Combining N-representability conditions on a budget: H₈⁻ on a cubic lattice with spacing 2.30 Å

H₈⁻, on the sites (0,1,0), (1,0,1), (1,1,0), (1,1,1), (1,1,2), (1,2,1), (1,3,1), (2,1,2) of a cubic lattice with spacing 2.30 Å. We keep all 9 electrons, in 8 atom-centred combinations of ROHF/cc-pVDZ orbitals of the doublet. They are 1 = s(H1), 2 = s(H2), 3 = s(H3), 4 = s(H4), 5 = s(H5), 6 = s(H6), 7 = s(H7), 8 = s(H8).

H = Σ h_pq E_pq + ½ Σ (pq|rs)(E_pq E_rs − δ_qr E_ps), where E_pq = a_p†a_q + b_p†b_q, and a and b annihilate up and down electrons. Our bounds are for this finite model, defined by these rounded integrals, with h_pq = h_qp, (pq|rs) = (qp|rs) = (rs|pq) and all others zero. Repulsion integrals under 2 were replaced by their mean field. All energies are in millihartree.
h11 = −1423, h22 = −1503, h33 = −1588, h44 = −1833, h55 = −1588, h66 = −1640, h77 = −1309, h88 = −1423, h12 = −2, h13 = −37, h14 = −6, h15 = 6, h16 = −2, h17 = 2, h18 = −5, h23 = −11, h24 = −29, h25 = −11, h26 = 2, h27 = −2, h28 = −2, h34 = −31, h35 = −3, h36 = −9, h37 = 1, h38 = 6, h45 = −31, h46 = −28, h48 = −6, h56 = −9, h57 = 1, h58 = −37, h67 = −31, h68 = −2, h78 = 2
(11|11) = 568, (11|22) = 134, (11|33) = 226, (11|44) = 162, (11|55) = 105, (11|66) = 132, (11|77) = 94, (11|88) = 84, (22|22) = 601, (22|33) = 163, (22|44) = 236, (22|55) = 163, (22|66) = 115, (22|77) = 78, (22|88) = 134, (33|33) = 577, (33|44) = 228, (33|55) = 119, (33|66) = 161, (33|77) = 104, (33|88) = 105, (44|44) = 637, (44|55) = 228, (44|66) = 224, (44|77) = 116, (44|88) = 162, (55|55) = 577, (55|66) = 161, (55|77) = 104, (55|88) = 226, (66|66) = 626, (66|77) = 239, (66|88) = 132, (77|77) = 599, (77|88) = 94, (88|88) = 568
(13|13) = 3, (24|24) = 4, (34|34) = 3, (45|45) = 3, (46|46) = 2, (58|58) = 3, (67|67) = 6
(11|12) = 4, (11|13) = −7, (11|15) = −6, (11|18) = 7, (11|34) = 2, (11|35) = 2, (11|38) = −2, (22|12) = 5, (22|14) = −2, (22|24) = −16, (22|27) = 4, (22|28) = 5, (22|46) = −2, (22|48) = −2, (33|13) = −8, (33|14) = 2, (33|15) = −3, (33|18) = 2, (33|34) = −5, (33|35) = 10, (33|38) = −6, (33|45) = −5, (44|14) = −3, (44|23) = 4, (44|24) = −18, (44|25) = 4, (44|26) = 2, (44|34) = −10, (44|36) = 2, (44|45) = −10, (44|46) = −7, (44|47) = 2, (44|48) = −3, (44|56) = 2, (44|67) = −4, (55|15) = −6, (55|18) = 2, (55|34) = −5, (55|35) = 10, (55|38) = −3, (55|45) = −5, (55|48) = 2, (55|58) = −8, (66|16) = −2, (66|24) = −3, (66|26) = 2, (66|36) = −3, (66|46) = −7, (66|47) = 2, (66|56) = −3, (66|67) = −20, (66|68) = −2, (77|27) = 4, (77|37) = 2, (77|46) = −3, (77|47) = 3, (77|57) = 2, (77|67) = −18, (88|15) = −2, (88|18) = 7, (88|28) = 4, (88|35) = 2, (88|38) = −6, (88|45) = 2, (88|58) = −7

What is the best lower bound on the energy E of the lowest doublet that we can find, if the conditions that we add to P, Q and G may cost 2500 in all? The variational 2-RDM (two-electron reduced density matrix) lower bound, or bootstrap, is a semidefinite program. Its unknowns are the one- and two-body moments (expectation values), and it minimizes ⟨H⟩ under conditions that the true state meets. The moments that it finds, the minimizer, need not be those of any state. They can be taken real, and averaged over spin rotations. For an open shell, averaging over rotations makes the program smaller but the bound weaker. We start with the sum rules ⟨N⟩ = 9, ⟨E_pq N⟩ = 9⟨E_pq⟩ and ⟨S²⟩ = ¾, and with ⟨O†O⟩ ≥ 0 for every O that removes two electrons (the P condition), adds two (Q) or moves one (G).

For orbital 1, say, n1 = E11, q1 = n1 − 1, S1 is its spin, and s1 projects on single occupation. A configuration lists the number of electrons in each orbital. The upper bound comes from a truncated configuration-interaction (CI) trial state, here CISD (up to two electrons moved from 11211111), at −8169.702. Its main configurations, with their weights rounded down, are 11211111 19.8%, 11112111 18.7%, 11121111 13.7%, 11111112 8.6%, 21111111 8.4%, 12111111 5.2%. We build several such states with the help of full CI, which is affordable here, and pick one with a small error. Full CI also guides the search, by showing how much is left to gain. Numbers are computed in floating point unless they are called proved. Proved bounds are rounded outwards. Unproved energies and gains can be off by 1 in their last digit, as we round them so that they add up. Working uses the printed numbers, an expectation value given without working uses the unrounded moments, and a 0 may be a small number rounded.

P, Q and G give −8233.569, which leaves a gap of 63.867. We show a few of the moments, rounded, in units of 10⁻³. We mostly pick ones that differ a lot from the trial state's, or that a test below depends on.
moment | meaning | trial state | minimizer
q6 | excess electrons in s(H6) | 27 | 87
q7 | excess electrons in s(H7) | 62 | 128
s3 | s(H3) singly occupied | 706 | 805
q5q8 | excess electrons in s(H5) times excess electrons in s(H8) | −18 | −63
S1·S8 | spin correlation of s(H1) and s(H8) | 148 | −107
S2·S8 | spin correlation of s(H2) and s(H8) | −362 | −126
E31 | an electron from s(H1) to s(H3) | 301 | 398
Against the trial state, the minimizer changes the terms of H that move no electrons by −42.62. Among the others, it saves most on moving an electron from s(H1) to s(H3) (−9.52), then an electron from s(H2) to s(H4) (−9.44), then an electron from s(H5) to s(H8) (−8.82).

Erdahl's T1 condition is ⟨O†O + OO†⟩ ≥ 0 for any sum O of products of three annihilators. The three-body terms cancel. T2 is like T1, but for products of a creator followed by two annihilators. The negative eigenvalues of the whole T1 matrix, over spin orbitals, add up to −3595 in those units, with most weight on products of the orbitals 135 (3%), 358 (3%), 246 (3%) and 113 (2%). Those of T2 add up to −17854, led by 4†67 (1%), 3†13 (1%), 5†58 (1%) and 4†24 (1%).

To find the numbered tests, we scan thousands of simple inequalities at the minimizer, and pick a few that it breaks, favouring short ones with a large estimated gain.

(1) X = q6 + q7, the electrons in s(H6) and s(H7) less 2, takes integer values, so X² ≥ X.
⟨X⟩ = ⟨q6 + q7⟩ = 87 + 128 = 215
⟨X²⟩ = ⟨2 − s6 − s7 + 2 q6q7⟩ = 2000 − 861 − 853 + 2(−81) = 124
⟨½X(X − 1)⟩ = ½(124) − ½(215) = −45.5, which is impossible. The trial state gives 2.8.

(2) X = q5 + q8, the electrons in s(H5) and s(H8) less 2, takes integer values, so X² ≥ X.
⟨X⟩ = ⟨q5 + q8⟩ = 174 + 130 = 304
⟨X²⟩ = ⟨2 − s5 − s8 + 2 q5q8⟩ = 2000 − 805 − 857 + 2(−63) = 212
⟨½X(X − 1)⟩ = ½(212) − ½(304) = −46, which is impossible. The trial state gives 6.3.

(3) X = q1 + q3 + q6 + q7, the electrons in s(H1), s(H3), s(H6) and s(H7) less 4, takes integer values, so X² ≥ X.
⟨X⟩ = ⟨q1 + q3 + q6 + q7⟩ = 130 + 174 + 87 + 128 = 519
⟨X²⟩ = ⟨4 − s1 − s3 − s6 − s7 + 2 q1q3 + 2 q1q6 + 2 q1q7 + 2 q3q6 + 2 q3q7 + 2 q6q7⟩ = 4000 − 857 − 805 − 861 − 853 + 2(−63) + 2(35) + 2(−23) + 2(−23) + 2(40) + 2(−81) = 394
⟨½X(X − 1)⟩ = ½(394) − ½(519) = −62.5, which is impossible. The trial state gives 11.4. Mixing in 62.5/73.9 ≈ 85% of the trial state would repair it, so alone it can close at most that much of the gap.

T2′ extends T2 by letting each of its two squares add its own single annihilators, on any of the same orbitals, to O. Braces limit O to some orbitals. Three sets in braces give the orbitals for each of O's three factors. Doublet or quartet limits O to that spin. We can ask that a few orbitals have a positive reduced density matrix, with only the electron numbers and spins that the other orbitals can complete. Its higher moments are new unknowns, shared with any other condition on those orbitals.
A condition's cost is its number of Lagrange multipliers: one for an equation or inequality, and r(r + 1)/2 for each spin block with r rows, which makes 6304 for P, Q and G. Its least eigenvalue is that of its matrix at the current minimizer, in the moments' units, with a row for each distinct product of operators. Its gain is the rise in the bound when we add it and solve again. A density matrix has a row for each allowed state. Higher moments are chosen to make the least eigenvalue as large as possible, even where kept conditions share them.
These are the candidates, each tried on its own. Some come from the tests. The others are of types drawn at random, with any orbitals picked from many choices for a large estimated gain, at this minimizer or at the one with another candidate added.
condition | cost | least eigenvalue | gain
(a) (3) alone | 1 | – | 3.449
(b) (2) alone | 1 | – | 2.385
(c) density matrix of {5,6,7} | 105 | −3.6 | 7.467
(d) T2 on {4,6,7} | 423 | −37 | 1.932
(e) doublet T1 on {1,6}{1,3,6,7}{3,5,6,7} | 465 | −61 | 13.467
(f) T2′ on {4,5,8}†{5,8}{1,5,8} | 573 | −28 | 1.603
(g) T2′ on {4,5,8} | 606 | −34 | 2.124
(h) T1 on {1,3,6,7,8} | 875 | −60 | 13.586

Do the gains add? We try some pairs.
conditions | cost | sum of their gains | gain together
(a) and (b) | 2 | 5.834 | 5.102
(a) and (f) | 574 | 5.052 | 4.982
(b) and (c) | 106 | 9.852 | 9.890
(b) and (f) | 574 | 3.988 | 4.794
(b) and (h) | 876 | 15.971 | 16.093
(c) and (d) | 528 | 9.399 | 8.182
(c) and (e) | 570 | 20.934 | 13.782
(c) and (g) | 711 | 9.591 | 9.323
(d) and (f) | 996 | 3.535 | 3.474
(d) and (g) | 1029 | 4.056 | 4.158
(d) and (h) | 1298 | 15.518 | 14.611
(f) and (g) | 1179 | 3.727 | 2.139
Of these pairs, (c) and (e) overlap most, by 7.152. (b) and (f) help each other most, by 0.806.

These are all the combinations that fit the budget and leave no room for another candidate.
conditions | cost | sum of their gains | gain together
(a), (b), (c), (d), (e), (f) and (g) | 2174 | 32.427 | 20.798
(a), (b), (c), (d), (e), (f) and (h) | 2443 | 43.889 | 20.968
(a), (b), (c), (d), (e), (g) and (h) | 2476 | 44.410 | 21.135
(a), (b), (c), (f), (g) and (h) | 2161 | 30.614 | 20.257
(a), (b), (d), (f), (g) and (h) | 2479 | 25.079 | 20.869
We keep (a), (b), (c), (d), (e), (g) and (h). Adding up the separate gains would have made the same choice.

The gap is now 42.732. What is still wrong with the minimizer?
moment | meaning | trial state | minimizer
s3 | s(H3) singly occupied | 706 | 781
q1q3 | excess electrons in s(H1) times excess electrons in s(H3) | −17 | −37
S1·S8 | spin correlation of s(H1) and s(H8) | 148 | −164
S2·S8 | spin correlation of s(H2) and s(H8) | −362 | −147
E42 | an electron from s(H2) to s(H4) | 308 | 371
Against the trial state, the minimizer changes the terms of H that move no electrons by −11.75. Among the others, it saves most on moving an electron from s(H2) to s(H4) (−9.21), then an electron from s(H4) to s(H6) (−8.04), then an electron from s(H5) to s(H8) (−4.74).

The negative eigenvalues of T1 add up to −3481, led by 358 (3%), 135 (3%), 267 (2%) and 467 (2%). Those of T2 add up to −17030, led by 2†67 (1%), 4†67 (1%), 3†35 (1%) and 6†46 (1%).

(4) X = q1 + q3, the electrons in s(H1) and s(H3) less 2, takes integer values, so X² ≥ X.
⟨X⟩ = ⟨q1 + q3⟩ = 135 + 187 = 322
⟨X²⟩ = ⟨2 − s1 − s3 + 2 q1q3⟩ = 2000 − 848 − 781 + 2(−37) = 297
⟨½X(X − 1)⟩ = ½(297) − ½(322) = −12.5, which is impossible. The trial state gives 5.3.

(5) X = q1 + q2 + q3 + q4, the electrons in s(H1), s(H2), s(H3) and s(H4) less 4, takes integer values, so X² ≥ X.
⟨X⟩ = ⟨q1 + q2 + q3 + q4⟩ = 135 + 112 + 187 + 107 = 541
⟨X²⟩ = ⟨4 − s1 − s2 − s3 − s4 + 2 q1q2 + 2 q1q3 + 2 q1q4 + 2 q2q3 + 2 q2q4 + 2 q3q4⟩ = 4000 − 848 − 876 − 781 − 799 + 2(1) + 2(−37) + 2(−3) + 2(−16) + 2(−24) + 2(−39) = 460
⟨½X(X − 1)⟩ = ½(460) − ½(541) = −40.5, which is impossible. The trial state gives 12.1.

Leaving out each addition in turn would lose 0.996, 3.355, 0.019, 0.692, 0.278, 2.505 and 0.367. For comparison, P, Q and G would leave 24.932 with all of T1 at a cost of 15792, or 22.505 with all of T2′ at a cost of 164856.

For the member of the multiplet with Sz = S, which S₊ annihilates, instead of the average over rotations, P, Q and G alone would cost 18200 and leave an energy gap of 58.966.

For the conditions that we kept, the Lagrange multipliers write H as a constant plus terms with nonnegative expectation values (a sum-of-squares certificate, too long to print). Rounding them and the trial state, checking in exact arithmetic and rounding the result outwards proves −8212.434 ≤ E ≤ −8169.701.
Evaluating the certificate in the trial state shows where the remaining gap is, rounded so as to add up: 7.216 in P, 6.875 in Q, 22.700 in G, 0.526 in (3), 0.774 in (2), 0.138 in the density matrix of {5,6,7}, 0.622 in T2 on {4,6,7}, 0.777 in doublet T1 on {1,6}{1,3,6,7}{3,5,6,7}, 2.026 in T2′ on {4,5,8} and 1.078 in T1 on {1,3,6,7,8}. Full CI gives −8173.735, so 4.033 of the gap is the trial state's own error.